Frustrating spins 1/2 on a polyhedron of 14 triangles and 1 quadrilateral

All 10 sites have spin s = 1/2. H = Σ J Sᵢ·Sⱼ over 23 bonds:
J = 1 on 1–9, 2–5, 2–9, 3–5, 4–5, 4–9, 5–6, 5–7, 5–10, 7–9, 8–9, 9–10
J = x on 1–2, 1–4, 2–3, 2–4, 3–4, 4–10, 6–7, 6–10, 7–8, 7–10, 8–10
As x rises from 0, bound the first point x* at which the ground state's total spin changes.

Bounds are rounded outwards (lower ones down, upper ones up), and the intercepts and slopes of the states' lines are rounded up. Percentages come from the printed bounds.

Write H = A + xB. For x ≤ 0, Lieb–Mattis applies to the sublattices {1,2,3,4,6,7,8,10} and {5,9}, of spins 8×1/2 = 4 and 2×1/2 = 1, so S = 3. Let E be the lowest energy with S = 3, and F that of the other 5 sectors. Certified diagonalization (<0.1 s) gives, at x = 0:
S | multiplets | energy ≥ | slope ⟨B⟩ ≤
0 | 42 | −2.687 | −0.847
1 | 90 | −3.232 | 0.610
2 | 75 | −3.629 | 1.662
3 | 35 | −3.972 | 2.678
4 | 9 | −0.851 | 2.688
5 | 1 | 2.999 | 2.751

Split B into solvable pieces, with S(…) summing spins:
  0.5 S₄·S(1,3,10) ≥ −0.5×(1/2)×(3/2 + 1) = −0.625; likewise S₁₀·S(4,6,8)
  0.25 S(1,2,4)² ≥ 0.25×(1/2)×(3/2) = 0.1875; likewise S(2,3,4)², S(6,7,10)² and S(7,8,10)²
  0.5 S₂·S(1,3) ≥ −0.5×(1/2)×(1 + 1) = −0.5; likewise S₇·S(6,8)
Pairs in several pieces get their full J: 2×0.5 = 1 on 1–2, 1–4, 2–4, 4–10 (and pairs equivalent by symmetry). Subtract the squares' s(s+1) terms, 3×0.75 = 2.25. So B ≥ −2×0.625 + 4×0.1875 − 2×0.5 − 2.25 = −3.75. By Weyl, F ≥ −3.629 − 3.75x while E's state at x = 0 gives E ≤ −3.971 + 2.678x, so x* ≥ 0.342/6.428 ≥ 0.0532.

E and F are concave, so they lie above their chords and below their states' lines ⟨A⟩ + x⟨B⟩. The spin holds while one of E's lines is under F's chords, and has changed once one of F's lines is under E's chords. A coarse scan first finds the spin changed at x = 0.5, so start there.
x = 0.5: E ≥ −2.643 with line −3.957 + 2.629x, and F ≥ −3.381 (S = 0) with line −2.299 − 2.161x.
  −3.971 + 2.678x minus F's chord is −0.342 at 0 and 0.749 at 0.5, so x* ≥ 0.5×0.342/1.091 ≥ 0.15.
  S = 2's line from x = 0, −3.628 + 1.662x, minus E's chord is 0.344 at 0 and −0.154 at 0.5, so x* ≤ 0.5×0.344/0.498 ≤ 0.35.
x = 0.3: E ≥ −3.172 with line −3.967 + 2.655x, and F ≥ −3.156 (S = 2) with line −3.287 + 0.442x.
  [0, 0.3] is safe: at worst, at 0.3, −3.170 < −3.156.
  −3.967 + 2.655x minus F's chord is −0.0145 at 0.3 and 0.7415 at 0.5, so x* ≥ 0.3 + 0.2×0.0145/0.756 ≥ 0.3038.
  −3.287 + 0.442x minus E's chord is 0.0176 at 0.3 and −0.423 at 0.5, so x* ≤ 0.3 + 0.2×0.0176/0.4406 ≤ 0.3080.
x = 0.31: E ≥ −3.145 with line −3.9673 + 2.6532x, and F ≥ −3.1509 (S = 2) with line −3.2768 + 0.4067x.
  −3.9673 + 2.6532x minus F's chord is −0.01534 at 0.3 and 0.006092 at 0.31, so x* ≥ 0.3 + 0.01×0.01534/0.021432 ≥ 0.3071.
  −3.2768 + 0.4067x minus E's chord is 0.01721 at 0.3 and −0.005723 at 0.31, so x* ≤ 0.3 + 0.01×0.01721/0.022933 ≤ 0.3076.

So 0.3071 ≤ x* ≤ 0.3076. The width is 0.16% of the lower end, and Weyl's bound reached 17% of that end. To first order in x, S = 2 would cross at (−3.629 + 3.972)/(2.678 − 1.662) ≈ 0.338. Classical spins start to cant near 0.301. Further diagonalization finds a ground state with S = 2 at x = 0.309; S = 0 at x = 0.5 and 1; S = 1 at x = 1.5, 2, 3, 5 and 10.